A one-particle bond with moving nuclei: masses 500, 100 and 1 and charges 1/2, 1/2 and −1

In the 3D continuum (ħ = 1), three particles with masses 500, 100 and 1 and charges 1/2, 1/2 and −1 have
H = p₁²/1000 + p₂²/200 + p₃²/2 + 1/(4r₁₂) − 1/(2r₁₃) − 1/(2r₂₃).
E is the bottom of the spectrum at zero total momentum.

Final and intermediate bounds are rounded outwards (lower ones down, upper ones up) unless uncertified, with their coefficients and those of P rounded in the safe direction. Gaps come from the printed bounds.

1. Trial states. Any state's mean energy bounds E from above. With R = r₁₂, take ψ² = Rⁿ exp(−r₁₃ − r₂₃ − (b − 1)R). Integrating out particle 3 leaves R the weight (3 + 3R + R²)Rⁿ⁺²e^(−bR), and a factor 1/r₁₃ replaces the bracket by 3 + 3R. Below, the integrals are in units of n!/bⁿ⁺¹. By parts, ψ = e^(−F) has ⟨pᵢ²⟩ = ⟨∇ᵢ²F⟩/2. With ⟨1/r₂₃⟩ = ⟨1/r₁₃⟩, that gives ⟨p₃²⟩ = ⟨1/r₁₃⟩ and ⟨p₁²⟩ = ⟨p₂²⟩ = ⟨2/r₁₃ + 2(b − 1)/R − n/R²⟩/4. The kinetic energy is T = 0.503⟨1/r₁₃⟩ + (2(b − 1)⟨1/R⟩ − n⟨1/R²⟩)/(2000/3), and the net attraction is V = ⟨1/r₁₃⟩ − (1/4)⟨1/R⟩. The best dilation gives −V²/(4T). A scan up to n = 24 suggests the last of these:
n = 0, b = 1.7: the norm is 6/1.7² + 18/1.7³ + 24/1.7⁴ ≈ 8.61340, and ⟨1/r₁₃⟩ ≈ (6/1.7² + 18/1.7³)/8.61340 ≈ 0.66639 and ⟨1/R⟩ ≈ (3/1.7 + 6/1.7² + 6/1.7³)/8.61340 ≈ 0.58770.
So T ≤ 0.33643, V ≥ 0.51946 and E ≤ −0.51946²/(4·0.33643) ≤ −0.20051.
n = 4, b = 4.2: the norm is 90/4.2² + 630/4.2³ + 1680/4.2⁴ ≈ 19.0044, and ⟨1/r₁₃⟩ ≈ (90/4.2² + 630/4.2³)/19.0044 ≈ 0.71591, ⟨1/R⟩ ≈ (15/4.2 + 90/4.2² + 210/4.2³)/19.0044 ≈ 0.60554 and ⟨1/R²⟩ ≈ (3 + 15/4.2 + 30/4.2²)/19.0044 ≈ 0.43527.
So T ≤ 0.36331, V ≥ 0.56452 and E ≤ −0.56452²/(4·0.36331) ≤ −0.21929.
n = 14, b = 10: the norm is 720/10² + 12240/10³ + 73440/10⁴ = 26.784, and ⟨1/r₁₃⟩ ≈ (720/10² + 12240/10³)/26.784 ≈ 0.725806, ⟨1/R⟩ ≈ (45/10 + 720/10² + 4080/10³)/26.784 ≈ 0.589158 and ⟨1/R²⟩ ≈ (3 + 45/10 + 240/10²)/26.784 ≈ 0.369624.
So T ≤ 0.37323, V ≥ 0.57851 and E ≤ −0.57851²/(4·0.37323) ≤ −0.22417.

2. Fixed nuclei, from below. Dropping p₁² and p₂² can only lower E (Brattsev and Epstein). With r₁ and r₂ for r₁₃ and r₂₃, in units of length 2, E is at least 1/4 times the least value of ε + 0.5/R, where ε is the lowest level of h = −∇²/2 − 1/r₁ − 1/r₂ with centres R apart. Put ξ = (r₁ + r₂)/R, η = (r₂ − r₁)/R, x = η² and ψ = (ξ + c)^σ·e^(−pξ)P(x), with σ = 2R/(2p) − 1. Then hψ/ψ + 2p²/R² = (GP/P − f)/(2r₁r₂), where y = 1/(ξ + c),
f = σ[2pc + σ + 1 − 2(p(c² − 1) + cσ)y + (σ − 1)(c² − 1)y²] and GP = (1 − x)(p²P − 2P′ − 4xP″) + 4xP′.
By Barta's inequality, P > 0 and GP ≥ P·max f prove that h is at least −2p²/R². P comes from the power series, and a polynomial is nonnegative on [0, 1] if its coefficients' running sums are.
R = 0.82, p = 0.723: σ = 1.64/1.446 − 1 ≈ 0.13416, and c = 0.93 gives f ≤ 0.3326 − 0.0072y + 0.0157y² ≤ 0.3331 for 0 < y ≤ 1/1.93. P = 1 + 0.094x has GP − 0.3331P = 0.001629 + 0.059096126x − 0.049136526x² ≥ 0. So R²ε ≥ −1.045458.
R = 1.5, p = 1.19: σ = 3/2.38 − 1 ≈ 0.26050, and c = 0.9 gives f ≤ 0.887 − 0.004y + 0.037y² ≤ 0.896 for 0 < y ≤ 1/1.9. P = 1 + 0.26x + 0.02x² has GP − 0.896P = 0.0001 + 0.039126x + 0.042216x² − 0.028322x³ ≥ 0. So R²ε ≥ −2.8322.
R = 2.6, p = 1.83: σ = 5.2/3.66 − 1 ≈ 0.42077, and c = 0.9 gives f ≤ 1.984 − 0.026y + 0.047y² ≤ 1.984 for 0 < y ≤ 1/1.9. P = 1 + 0.68x + 0.13x² has GP − 1.984P = 0.0049 + 0.099232x + 0.500185x² − 0.435357x³ ≥ 0. So R²ε ≥ −6.6978.

3. Between those distances. R²ε is concave, since in units of R the operator R²h is linear in R. So it lies above its chords, and for U = ε + 0.5/R:
R ≤ 0.50: the united atom gives R²ε ≥ −2R², and U ≥ −1.
0.50 to 0.82: R²ε ≥ 0.352 − 1.705R, so U ≥ 0.352/R² − 1.205/R ≥ −1.032, with the minimum at R ≈ 0.584.
0.82 to 1.5: R²ε ≥ 1.109 − 2.628R, so U ≥ 1.109/R² − 2.128/R ≥ −1.021, with the minimum at R ≈ 1.04.
1.5 to 2.6: R²ε ≥ 2.440 − 3.515R, so U ≥ 2.440/R² − 3.015/R ≥ −0.932, with the minimum at R ≈ 1.62.
R ≥ 2.6: ε rises with R (Lieb and Simon), so U ≥ −6.6978/2.6² ≥ −0.991.
So E ≥ −(1/4)·1.032 = −0.258.

Result: −0.258 ≤ E ≤ −0.22417. The gap is 15.1% of the trial state's total binding, 0.22417. The continuum starts with the atom of particles 1 and 3, at −(500/501)·(1/2)²/2 = −125/1002. So the system is bound by at least 0.09941, against 0.07575 from n = 0. The exact fixed-nucleus curve, which guided each R and p, would give −0.238 as the lower bound (uncertified).

Second case. Three particles with masses 500, 100 and 1 and charges 2/3, 2/3 and −1 have
H = p₁²/1000 + p₂²/200 + p₃²/2 + 4/(9r₁₂) − 2/(3r₁₃) − 2/(3r₂₃).

1. Trial states. The kinetic energy is T = 0.503⟨1/r₁₃⟩ + (2(b − 1)⟨1/R⟩ − n⟨1/R²⟩)/(2000/3), and the net attraction is V = (4/3)⟨1/r₁₃⟩ − (4/9)⟨1/R⟩. The best dilation gives −V²/(4T). A scan up to n = 24 suggests the last of these:
n = 0, b = 1.5: the norm is 6/1.5² + 18/1.5³ + 24/1.5⁴ ≈ 12.74074, and ⟨1/r₁₃⟩ ≈ (6/1.5² + 18/1.5³)/12.74074 ≈ 0.62791 and ⟨1/R⟩ ≈ (3/1.5 + 6/1.5² + 6/1.5³)/12.74074 ≈ 0.50581.
So T ≤ 0.31660, V ≥ 0.61240 and E ≤ −0.61240²/(4·0.31660) ≤ −0.2961.
n = 6, b = 4.6: the norm is 168/4.6² + 1512/4.6³ + 5040/4.6⁴ ≈ 34.7297, and ⟨1/r₁₃⟩ ≈ (168/4.6² + 1512/4.6³)/34.7297 ≈ 0.67589, ⟨1/R⟩ ≈ (21/4.6 + 168/4.6² + 504/4.6³)/34.7297 ≈ 0.50915 and ⟨1/R²⟩ ≈ (3 + 21/4.6 + 56/4.6²)/34.7297 ≈ 0.29403.
So T ≤ 0.34283, V ≥ 0.67489 and E ≤ −0.67489²/(4·0.34283) ≤ −0.3321.
n = 18, b = 10.5: the norm is 1140/10.5² + 23940/10.5³ + 175560/10.5⁴ ≈ 45.4638, and ⟨1/r₁₃⟩ ≈ (1140/10.5² + 23940/10.5³)/45.4638 ≈ 0.68231, ⟨1/R⟩ ≈ (57/10.5 + 1140/10.5² + 7980/10.5³)/45.4638 ≈ 0.49847 and ⟨1/R²⟩ ≈ (3 + 57/10.5 + 380/10.5²)/45.4638 ≈ 0.26120.
So T ≤ 0.35036, V ≥ 0.68820 and E ≤ −0.68820²/(4·0.35036) ≤ −0.3379.

2. Fixed nuclei, from below. With r₁ and r₂ for r₁₃ and r₂₃, in units of length 3/2, and since 2/3 > 0.666, E is at least 4/9 times the least value of ε + 0.666/R, where ε is the lowest level of h = −∇²/2 − 1/r₁ − 1/r₂ with centres R apart.
R = 1.1, p = 0.928: σ = 2.2/1.856 − 1 ≈ 0.18534, and c = 0.92 gives f ≤ 0.5362 − 0.0103y + 0.0232y² ≤ 0.5372 for 0 < y ≤ 1/1.92. P = 1 + 0.16x has GP − 0.5372P = 0.003984 + 0.15065344x − 0.13778944x² ≥ 0. So R²ε ≥ −1.722368.
R = 2, p = 1.49: σ = 4/2.98 − 1 ≈ 0.34228, and c = 0.9 gives f ≤ 1.378 − 0.017y + 0.043y² ≤ 1.381 for 0 < y ≤ 1/1.9. P = 1 + 0.41x + 0.05x² has GP − 1.381P = 0.0191 − 0.016069x + 0.131714x² − 0.111005x³ ≥ 0. So R²ε ≥ −4.4402.
R = 3.3, p = 2.2: σ = 6.6/4.4 − 1 = 0.5, and c = 0.9 gives f ≤ 2.73 − 0.032y + 0.048y² ≤ 2.73 for 0 < y ≤ 1/1.9. P = 1 + 1.05x + 0.3x² has GP − 2.73P = 0.01 + 0.0755x + 1.551x² − 1.452x³ ≥ 0. So R²ε ≥ −9.68.

3. Between those distances. R²ε is concave, since in units of R the operator R²h is linear in R. So it lies above its chords, and for U = ε + 0.666/R:
R ≤ 0.58: the united atom gives R²ε ≥ −2R², and U ≥ −0.852.
0.58 to 1.1: R²ε ≥ 0.498 − 2.019R, so U ≥ 0.498/R² − 1.353/R ≥ −0.919, with the minimum at R ≈ 0.736.
1.1 to 2: R²ε ≥ 1.599 − 3.020R, so U ≥ 1.599/R² − 2.354/R ≥ −0.867, with the minimum at R ≈ 1.36.
2 to 3.3: R²ε ≥ 3.621 − 4.031R, so U ≥ 3.621/R² − 3.365/R ≥ −0.782, with the minimum at R ≈ 2.15.
R ≥ 3.3: ε rises with R (Lieb and Simon), so U ≥ −9.68/3.3² ≥ −0.889.
So E ≥ −(4/9)·0.919 = −919/2250 ≥ −0.4085.

Result: −0.4085 ≤ E ≤ −0.3379. The gap is 20.9% of the trial state's total binding, 0.3379. The continuum starts with the atom of particles 1 and 3, at −(500/501)·(2/3)²/2 = −1000/4509. So the system is bound by at least 0.1161, against 0.0743 from n = 0. The exact fixed-nucleus curve would give −0.360 as the lower bound (uncertified).